Glauber dynamics of the Ising model with mixed couplings on the diamond chain

Every site of the diamond chain (each hub site has 4 slanted bonds; each side site has 2 slanted bonds and 1 vertical bond) has a spin + or −. A configuration's weight has a factor 4 per slanted bond with equal spins and 9/10 per vertical bond with equal spins. At rate 1 each site is redrawn given the rest. Bound the generator's least nonzero decay rate Δ, for all large periodic systems whose length is a multiple of 6 cells.

All bounds and ranges are rounded outwards (lower limits down, upper ones up).

Dobrushin's bound. A one-site difference between two coupled copies heals at rate 1. It spreads to a neighbour no faster than its influence, the total variation by which it changes that neighbour's law. So Δ ≥ 1 − Σ influence. Throughout, outside neighbours are treated as independent, even if shared or adjacent, which only adds cases. A site's law, as one neighbour (the partner) changes, with one row for each value of its odds:
other neighbours | odds +:− without the partner | P(+) if the partner is +, − | influence
hub site, slanted bond:
slanted +++ | 64:1 | 256/257, 16/17 | 240/4369
slanted ++− | 4:1 | 16/17, 1/2 | 15/34
slanted +−− | 1:4 | 1/2, 1/17 | 15/34
slanted −−− | 1:64 | 1/17, 1/257 | 240/4369
side site, slanted bond:
slanted +, vertical + | 18:5 | 72/77, 9/19 | 675/1463
slanted +, vertical − | 40:9 | 160/169, 10/19 | 1350/3211
slanted −, vertical + | 9:40 | 9/19, 9/169 | 1350/3211
slanted −, vertical − | 5:18 | 10/19, 5/77 | 675/1463
side site, vertical bond:
slanted ++ | 16:1 | 72/77, 160/169 | 152/13013
slanted +− | 1:1 | 9/19, 10/19 | 1/19
slanted −− | 1:16 | 9/169, 5/77 | 152/13013
With the largest influences rounded up, weighting hub and side sites 7:5 multiplies each term by the neighbour's weight over the site's, and 1 − max((20/7)·0.4614, (14/5)·15/34 + 1·1/19) is about −0.32, so it fails.

Pairs. Minus the generator is a sum H of projectors hₓ = 1 − (conditional average over site x), which commute unless adjacent, so H² ≥ H + Σ{h,h′} over bonds. Also {h,h′} ≥ −c(th + h′/t) for any t > 0, with c the two sites' maximal correlation given the rest. The largest distinct values:
bond | their odds without each other | joint weights | c²
slanted | 64:1, 18:5 | [[2304,160], [9,10]] | 21600²/(2464·19·2313·170) = 0.025345
slanted | 64:1, 40:9 | [[2560,144], [10,9]] | 21600²/(2704·19·2570·153) = 0.023095
slanted | 4:1, 18:5 | [[144,10], [9,10]] | 1350²/(154·19·153·20) = 0.20355
slanted | 4:1, 40:9 | [[160,9], [10,9]] | 1350²/(169·19·170·18) = 0.18548
vertical | 16:1, 16:1 | [[2304,160], [160,9]] | 4864²/(2464·169·2464·169) = 0.000136
vertical | 16:1, 1:1 | [[144,160], [10,9]] | 304²/(304·19·154·169) = 8/13013
vertical | 1:1, 1:1 | [[9,10], [10,9]] | 19²/(19·19·19·19) = 1/361
So c ≤ 0.4512 on slanted bonds and 1/19 on vertical bonds. Then weighting hub and side sites 7:5 multiplies each term by the neighbour's weight over the site's, and 1 − max((20/7)·0.4512, (14/5)·0.4512 + 1·1/19) is about −0.32, so it fails.

Clusters. A semidefinite program shares the products in H² among the bonds and the connected sets of k sites, so that each set's Σb{h,h′} + Σah is ≥ 0 for every boundary. Then Δ ≥ 1 − Σa, summed over the sets that contain a site.
k | shapes | boundary cases | Δ ≥ (each a constant) | Δ ≥ (each a depends on the neighbours) | unknowns in the latter | seconds
2 | 2 | 22 | fails (≈ −0.30) | fails (≈ −0.25) | 22 | 0.03
3 | 3 | 81 | fails (≈ −0.24) | fails (≈ −0.13) | 76 | 0.1
4 | 3 | 148 | fails (≈ −0.18) | fails (≈ −0.051) | 114 | 0.9
5 | 5 | 364 | fails (≈ −0.085) | fails (≈ −0.019) | 189 | 15

Upper bound. Δ ≤ ⟨H²⟩/⟨H⟩ for any test function. Take Σεₓuₓ, with u = 1, −1 on +, − and ε of one sign, of size 2:1 on hub and side sites. With dₓ = hₓuₓ, the ratio is 1 + 2Σ_bonds Re(ε*ε′)⟨dd′⟩/Σ_sites |ε|²⟨d²⟩. Each average lies between its extremes over all boundary conditions of a surrounding patch:
patch | ⟨d²⟩ hub | ⟨d²⟩ side | ⟨dd′⟩ slanted | ⟨dd′⟩ vertical | Δ ≤
6 sites (0.02 s) | 0.108 to 0.355 | 0.287 to 0.577 | −0.161 to −0.048 | 0.0059 to 0.0249 | 0.721
10 sites (0.02 s) | 0.138 to 0.266 | 0.323 to 0.469 | −0.12 to −0.062 | 0.0082 to 0.0179 | 0.523
14 sites (0.05 s) | 0.158 to 0.228 | 0.35 to 0.422 | −0.103 to −0.071 | 0.01 to 0.0147 | 0.370
20 sites (0.7 s) | 0.176 to 0.204 | 0.369 to 0.397 | −0.0919 to −0.0798 | 0.0112 to 0.0131 | 0.224
Per cell, the last is 1 + (−16·0.0798 + 2·0.0131)/(4·0.204 + 2·0.397). So Δ ≤ 0.224, and none of these lower bounds is positive.